Bounds on the charge dispersion of a superconducting island with Josephson energy −12 cos φ − 0.8 cos 4φ

A superconducting island has H = 4(n − g)² + V in units of its charging energy e²/2C, with V = −12 cos φ − 0.8 cos 4φ. The phase φ has period 2π, and n = −i d/dφ counts Cooper pairs, with no cut-off. The offset charge is g. V has a local minimum of −12.8 at φ = 0; a local minimum of 11.2 at φ = π; local maxima of 11.2 at φ ≈ ±2.98. Bound the charge dispersion, Δ, which is the ground energy at g = ½ minus that at g = 0.

Bounds, including derived ones, are rounded outwards (lower ones down, upper ones up). The relative width of Δ's interval comes from the printed numbers.

Gauging g away makes ψ periodic at g = 0 and antiperiodic at g = ½. Let E₀ be the lowest periodic level, and E₊ and E₋ the lowest even and odd antiperiodic ones, so that Δ = min(E₊, E₋) − E₀. In z = cos φ, V = −6.4z⁴ + 6.4z² − 12z − 0.8. Each of these states has the sign of a known function G, so μₜ = ∫zᵗ Gψ dφ are moments of a positive measure (Handy and Bessis). Write (H − E)Gh = GR, with primes for d/dz. Then ∫GRψ = 0 for h = zᵗ is their recursion, and their Hankel minors are nonnegative.
For E₀, with G = 1 and μ₀ = 1:
  R = (4z² − 4)h″ + 4zh′ + (−6.4z⁴ + 6.4z² − 12z − 0.8 − E)h
  −6.4μₜ₊₄ + 6.4μₜ₊₂ − 12μₜ₊₁ + [0.8(5t² − 1) − E]μₜ − 4t(t − 1)μₜ₋₂ = 0
  μ₄ = (−4 − 5E − 60μ₁ + 32μ₂)/32
  μ₅ = (16μ₁ − 5Eμ₁ − 60μ₂ + 32μ₃)/32
  μ₆ = (−44 − 5E − 60μ₁ + 108μ₂ − 5Eμ₂ − 60μ₃)/32
  μ₂μ₄ − μ₃² = (−4μ₂ − 5Eμ₂ − 60μ₁μ₂ + 32μ₂² − 32μ₃²)/32 ≥ 0
For E₊, with G = cos(φ/2) and μ₀ = 1:
  R = (4z² − 4)h″ + (8z − 4)h′ + (−6.4z⁴ + 6.4z² − 12z + 0.2 − E)h
  −6.4μₜ₊₄ + 6.4μₜ₊₂ − 12μₜ₊₁ + [0.2(20t² + 20t + 1) − E]μₜ − 4tμₜ₋₁ − 4t(t − 1)μₜ₋₂ = 0
  μ₄ = (1 − 5E − 60μ₁ + 32μ₂)/32
  μ₅ = (−20 + 41μ₁ − 5Eμ₁ − 60μ₂ + 32μ₃)/32
  μ₆ = (−39 − 5E − 100μ₁ + 153μ₂ − 5Eμ₂ − 60μ₃)/32
  μ₂μ₄ − μ₃² = (μ₂ − 5Eμ₂ − 60μ₁μ₂ + 32μ₂² − 32μ₃²)/32 ≥ 0
For E₋, with G = sin(φ/2) and μ₀ = 1:
  R = (4z² − 4)h″ + (8z + 4)h′ + (−6.4z⁴ + 6.4z² − 12z + 0.2 − E)h
  −6.4μₜ₊₄ + 6.4μₜ₊₂ − 12μₜ₊₁ + [0.2(20t² + 20t + 1) − E]μₜ + 4tμₜ₋₁ − 4t(t − 1)μₜ₋₂ = 0
  μ₄ = (1 − 5E − 60μ₁ + 32μ₂)/32
  μ₅ = (20 + 41μ₁ − 5Eμ₁ − 60μ₂ + 32μ₃)/32
  μ₆ = (−39 − 5E − 20μ₁ + 153μ₂ − 5Eμ₂ − 60μ₃)/32
  μ₂μ₄ − μ₃² = (μ₂ − 5Eμ₂ − 60μ₁μ₂ + 32μ₂² − 32μ₃²)/32 ≥ 0

An h with R > 0 contradicts this, and so excludes E. For G = 1 and E = −7.404,
  h = z⁸ + 10z⁷ + 25z⁶ + 54z⁵ + 67z⁴ + 110.6z³ + 444.2z² + 855.3z + 539.2
  h′ = 8z⁷ + 70z⁶ + 150z⁵ + 270z⁴ + 268z³ + 331.8z² + 888.4z + 855.3
  h″ = 56z⁶ + 420z⁵ + 750z⁴ + 1080z³ + 804z² + 663.6z + 888.4
  R = −6.4z¹² − 64z¹¹ − 153.6z¹⁰ − 293.6z⁹ − 126.196z⁸ + 1363.8z⁷ + 479.02z⁶ − 1493.464z⁵ − 204.732z⁴ + 535.5224z³ + 11.9768z² − 55.1988z + 7.2768
R is positive for −1 < z < 1, with minimum 0.15 at z ≈ 0.779. As h > 0 too, the local energy E + R/h exceeds E, and E₀ > −7.404 (Barta).
For G = 1 and E = −7.398,
  h = −z⁸ − 4z⁷ − 10z⁶ − 24z⁵ − 29z⁴ − 48z³ − 192.6z² − 370.9z − 233.1
  h′ = −8z⁷ − 28z⁶ − 60z⁵ − 120z⁴ − 116z³ − 144z² − 385.2z − 370.9
  h″ = −56z⁶ − 168z⁵ − 300z⁴ − 480z³ − 348z² − 288z − 385.2
  R = 6.4z¹² + 25.6z¹¹ + 57.6z¹⁰ + 140z⁹ − 92.998z⁸ − 536.792z⁷ + 53.06z⁶ + 528.208z⁵ − 12.142z⁴ − 187.264z³ − 1.4148z² + 18.4018z + 2.8062
R is positive for −1 < z < 1, with minimum 0.099 at z ≈ 0.578. Here h < 0, so the local energy E + R/h is below E, and E₀ < −7.398.
For G = cos(φ/2) and E = −7.399,
  h = z⁸ + 30z⁷ + 70z⁶ + 200z⁵ + 310z⁴ + 270z³ + 1270z² + 3516z + 3188.4
  h′ = 8z⁷ + 210z⁶ + 420z⁵ + 1000z⁴ + 1240z³ + 810z² + 2540z + 3516
  h″ = 56z⁶ + 1260z⁵ + 2100z⁴ + 4000z³ + 3720z² + 1620z + 2540
  R = −6.4z¹² − 192z¹¹ − 441.6z¹⁰ − 1100z⁹ − 1600.401z⁸ + 5627.97z⁷ + 2683.93z⁶ − 5694.6z⁵ − 762.07z⁴ + 1314.13z³ + 224.49z² − 54.716z + 4.6516
R is positive for −1 < z < 1, with minimum 2.3 at z ≈ 0.0761. Also h > 0, so E₊ > −7.399.
For G = cos(φ/2) and E = −7.393,
  h = −z⁸ − 30z⁷ − 60z⁶ − 170z⁵ − 270z⁴ − 250z³ − 1113z² − 3100z − 2802
  h′ = −8z⁷ − 210z⁶ − 360z⁵ − 850z⁴ − 1080z³ − 750z² − 2226z − 3100
  h″ = −56z⁶ − 1260z⁵ − 1800z⁴ − 3400z³ − 3240z² − 1500z − 2226
  R = 6.4z¹² + 192z¹¹ + 377.6z¹⁰ + 908z⁹ + 1408.407z⁸ − 5683.79z⁷ − 2036.38z⁶ + 6269.19z⁵ + 759.49z⁴ − 2462.25z³ + 64.191z² + 189.7z + 28.414
R is positive for −1 < z < 1, with minimum 0.91 at z ≈ 0.584. Here h < 0, so the local energy E + R/h is below E, and E₊ < −7.393.
Together these prove only E₊ − E₀ < 0.011. The table has the best bounds found as more moments are used, each with an exactly checked h. Diagonalization guides the search for E.

moments up to | E₀ | E₊ | E₋ | Δ | seconds
z⁴ | [−12.9, 11.3] | [−11.9, 12.4] | [−11.9, 12.3] | ≤ 25.2 | 0.06
z⁶ | [−8.9, −5.5] | [−8.4, −6.0] | [−1.1, 1.9] | ≤ 2.9 | 0.06
z⁸ | [−7.67, −7.10] | [−7.53, −7.21] | [0.7, 1.66] | ≤ 0.46 | 0.06
z¹⁰ | [−7.415, −7.386] | [−7.403, −7.388] | [1.301, 1.325] | ≤ 0.027 | 0.08
z¹² | [−7.4018, −7.3997] | [−7.39633, −7.39547] | [1.3141, 1.3169] | [0.00337, 0.00633] | 0.1
z¹⁶ | [−7.4007618, −7.4007593] | [−7.39593423, −7.39593333] | [1.3156460, 1.3156490] | [0.00482507, 0.00482847] | 0.2

The last interval for Δ has a width of 7.0×10⁻⁴ times its midpoint. At g = ½ the ground state is even about φ = 0 in this gauge, and the first excitation energy lies in [8.71157933, 8.71158323].

The same method gives Δ as the capacitance is scaled, with V and the unit of energy kept.

factor | Δ
0.5 | [0.09768920, 0.09769001]
1 | [0.00482507, 0.00482847]
2 | [0.000068492, 0.000068506]
3 | [0.00000260059, 0.00000260093]